Choosing moments to bound the energy of a 12-site piece of the triangular lattice in the attractive Hubbard model

The sites, with one orbital each, lie on a triangular grid:

       1
 2   3   4
   5       6   7
 8   9  10  11
          12

The 18 nearest-neighbour bonds are 2–3–4, 6–7, 8–9–10–11–12, 1–3, 1–4, 2–5, 3–5, 4–6, 5–8, 5–9, 6–10, 6–11, 7–11 and 10–12. The Hamiltonian is H = −t Σ hᵢⱼ + U Σ nᵢ↑nᵢ↓, where hᵢⱼ = Σσ (c†ᵢσ cⱼσ + h.c.) hops along a bond. Here t = 1 and U = −2, so energies are in units of t.

E₀ is the lowest energy of this finite lattice model with eight electrons. Which of nine families of constraints raise a lower bound on it most cheaply?

Bounds are rounded outwards (lower ones down, upper ones up). Unless stated otherwise, gaps and percentages come from the printed numbers.

The one-electron levels are −3.236, −2.651, −1.912, −0.618 (twice), 0.274, 0.714, 1.236, 1.377, 1.618 (twice) and 2.199, so eight free electrons leave an open shell, with two in the two orbitals at −0.618, at a total of −16.83. With the interaction, the best determinant found gives E₀ ≤ −19.833, and a Lanczos vector of spin 0 over 245,025 determinants gives E₀ ≤ −20.354. Their difference, 0.521, serves as the correlation energy.

A ground state makes the matrix ⟨A†B⟩ positive semidefinite for A, B in any list of operators, and has ⟨A†(Σnᵢ − 8)⟩ = 0, so the least ⟨H⟩ under these conditions is a lower bound. The first list has 1, cᵢσ, nᵢ, nᵢ↑nᵢ↓, cᵢ↑cᵢ↓, the spins Sᵢ and their adjoints. Averaging over spin rotations and the symmetry (1↔8, 3↔5, 4↔9, 6↔10, 7↔12) leaves 261 unknown moments, and the bound is −24.835, which up to rounding is the free value plus U for four pairs. No state has the optimal moments found. They make site 3 empty, single and double with probabilities p₀ = 0.621, p₁ = 0.000 and p₂ = 0.379, for which Cauchy–Schwarz limits √(⟨h₁₃⟩² + ⟨h₂₃⟩² + ⟨h₃₄⟩² + ⟨h₃₅⟩²) to √(8p₁)(√p₀ + √p₂) = 0.00, yet they have √(1.000² + 0.981² + 0.981² + 0.756²) = 1.87.

At site 4 the equations of motion are
  [c₄↑, H] = −c₁↑ − c₃↑ − c₆↑ − 2n₄↓c₄↑,
  [n₄↓c₄↑, H] = −2n₄↓c₄↑ − (n₄↓c₁↑ − S⁻₄c₁↓ + c†₁↓c₄↑c₄↓) − (n₄↓c₃↑ − S⁻₄c₃↓ + c†₃↓c₄↑c₄↓) − (n₄↓c₆↑ − S⁻₄c₆↓ + c†₆↓c₄↑c₄↓).
They suggest some of these nine candidates, each taken together with adjoints, spin-rotated images and i ↔ j:
- Hubbard operators: nᵢ↓cᵢ↑ on the 12 sites
- spin-flip hops: c†ᵢ↑cⱼ↓ on the 18 bonds
- singlet pairs: cᵢ↑cⱼ↓ − cᵢ↓cⱼ↑ on the 18 bonds
- charge-dressed electrons: nᵢcⱼ↑ on the 18 bonds
- pair-dressed holes: c†ⱼ↓cᵢ↑cᵢ↓ on the 18 bonds
- electron triples: cᵢ↑cᵢ↓cⱼ↑ on the 18 bonds
- spin-dressed Hubbard operators: Sᶻᵢ(nⱼ↓ − ½)cⱼ↑ + S⁻ᵢ(nⱼ↑ − ½)cⱼ↓ on the 18 bonds
- distant pair dressings: c†ₖ↓cᵢ↑cᵢ↓ on the 21 pairs i, k two bonds apart
- two-site density matrices: ρ ⪰ 0 on the 18 bonds

Each round tries every candidate left. The table gives the share of the remaining gap that it closes, and in brackets the moments that it adds. Of those that close at least 2% and a third of the round's largest share, the best per added moment is kept. A row ends when its family is kept, and too large means over 3500 moments. Nothing tried in round 6 reaches 2%, so we stop there. Figures for sets whose bounds aren't printed use unrounded values.

candidate | round 1 | round 2 | round 3 | round 4 | round 5 | round 6
Hubbard operators | 86% (103) | 75% (75)
spin-flip hops | 51% (272) | 25% (254) | 0.1% (254) | 0% (244) | 0.2% (222) | 0.1% (222)
singlet pairs | 0% (191) | 9% (173) | 0% (173) | 0% (173) | 1% (140) | <0.1% (140)
charge-dressed electrons | 0% (495) | 12% (467) | 23% (629)
pair-dressed holes | 0% (474) | 24% (456) | 15% (636) | 52% (1082)
electron triples | 0% (389) | 0.2% (369) | 0% (369) | 0.3% (325) | 2% (225)
spin-dressed Hubbard operators | 17% (549) | 34% (521) | 8% (637) | 9% (1174) | too large | too large
distant pair dressings | 0% (607) | 5% (607) | 18% (796) | 27% (1423) | too large | too large
two-site density matrices | 45% (28)

round | added | moments | largest block | seconds for the kept set | E₀ ≥ | gap/correlation energy
1 | two-site density matrices | 289 | 14 | 0.2 | −22.812 | 472%
2 | Hubbard operators | 364 | 14 | 0.2 | −20.965 | 117%
3 | charge-dressed electrons | 993 | 32 | 1.0 | −20.827 | 91%
4 | pair-dressed holes | 2075 | 50 | 5.3 | −20.583 | 44%
5 | electron triples | 2300 | 50 | 7.7 | −20.578 | 43%

The pair-dressed holes work together with the two-site density matrices: they raise the bound by under 0.001 in round 1, but by 0.585 in round 2. Once the Hubbard operators are in, the gain from spin-dressed Hubbard operators falls from 0.840 to 0.048. Leaving one family out of the final set multiplies its gap by 1.00 (two-site density matrices), 7.0 (Hubbard operators), 1.96 (charge-dressed electrons), 2.1 (pair-dressed holes) and 1.02 (electron triples).

Here are some uncertified moments of the optima found, beside the symmetry-averaged trial state's.

moment | round 1 | round 2 | round 5 | trial state
⟨n₁⟩ | 0.523 | 0.574 | 0.567 | 0.586
⟨n₂⟩ | 0.601 | 0.621 | 0.655 | 0.800
⟨n₃⟩ | 0.783 | 0.772 | 0.776 | 0.756
⟨n₄⟩ | 0.804 | 0.783 | 0.795 | 0.839
⟨n₆⟩ | 0.717 | 0.675 | 0.662 | 0.615
⟨n₁↑n₁↓⟩ | 0.175 | 0.158 | 0.143 | 0.143
⟨n₂↑n₂↓⟩ | 0.232 | 0.207 | 0.198 | 0.251
⟨n₃↑n₃↓⟩ | 0.304 | 0.206 | 0.199 | 0.184
⟨n₄↑n₄↓⟩ | 0.316 | 0.240 | 0.229 | 0.239
⟨n₆↑n₆↓⟩ | 0.303 | 0.188 | 0.164 | 0.136
⟨h₁₃⟩ | 0.952 | 0.955 | 0.942 | 0.901
⟨h₁₄⟩ | 1.072 | 1.185 | 1.191 | 1.268
⟨h₂₃⟩ | 1.008 | 0.960 | 0.966 | 1.011
⟨h₃₄⟩ | 0.924 | 0.957 | 0.953 | 0.943
⟨h₃₅⟩ | 0.866 | 0.765 | 0.778 | 0.766

The mean occupations per one-electron orbital, each rounded on its own, are:

level | round 1 | round 2 | round 5 | trial state
−3.236 | 1.990 | 1.983 | 1.971 | 1.970
−2.651 | 1.995 | 1.972 | 1.964 | 1.964
−1.912 | 1.987 | 1.935 | 1.943 | 1.943
−0.618 | 0.948 | 0.936 | 0.965 | 0.953
0.274 | 0.085 | 0.109 | 0.054 | 0.058
0.714 | 0.025 | 0.058 | 0.037 | 0.043
1.236 | 0.001 | 0.026 | 0.028 | 0.035
1.377 | 0.002 | 0.011 | 0.023 | 0.027
1.618 | 0.006 | 0.015 | 0.018 | 0.019
2.199 | 0.009 | 0.003 | 0.015 | 0.016

With the multipliers checked in interval arithmetic, the families kept give −20.578 ≤ E₀ ≤ −20.354. For other values of U, here is the bracket with the first list and Hubbard operators, and the share of it that one more family closes.

U | −8 | 1 | 2 | 4 | 8 | 16
E₀ ≤ | −37.246 | −15.714 | −14.791 | −13.421 | −11.866 | −10.592
E₀ ≥ | −38.463 | −16.044 | −15.412 | −14.508 | −13.535 | −12.786
spin-flip hops | 0% | 0% | 0% | 0% | 0% | 0%
singlet pairs | 0% | 0% | 0% | 0% | 0% | 0%
charge-dressed electrons | 27% | 29% | 30% | 33% | 38% | 42%
pair-dressed holes | 15% | 20% | 18% | 17% | 14% | 9%
electron triples | 0% | 0% | 0% | 0% | 0% | 0%
spin-dressed Hubbard operators | 8% | 16% | 19% | 26% | 36% | 47%
distant pair dressings | 6% | 26% | 22% | 15% | 9% | 5%
two-site density matrices | 0.4% | 3% | 5% | 7% | 8% | 9%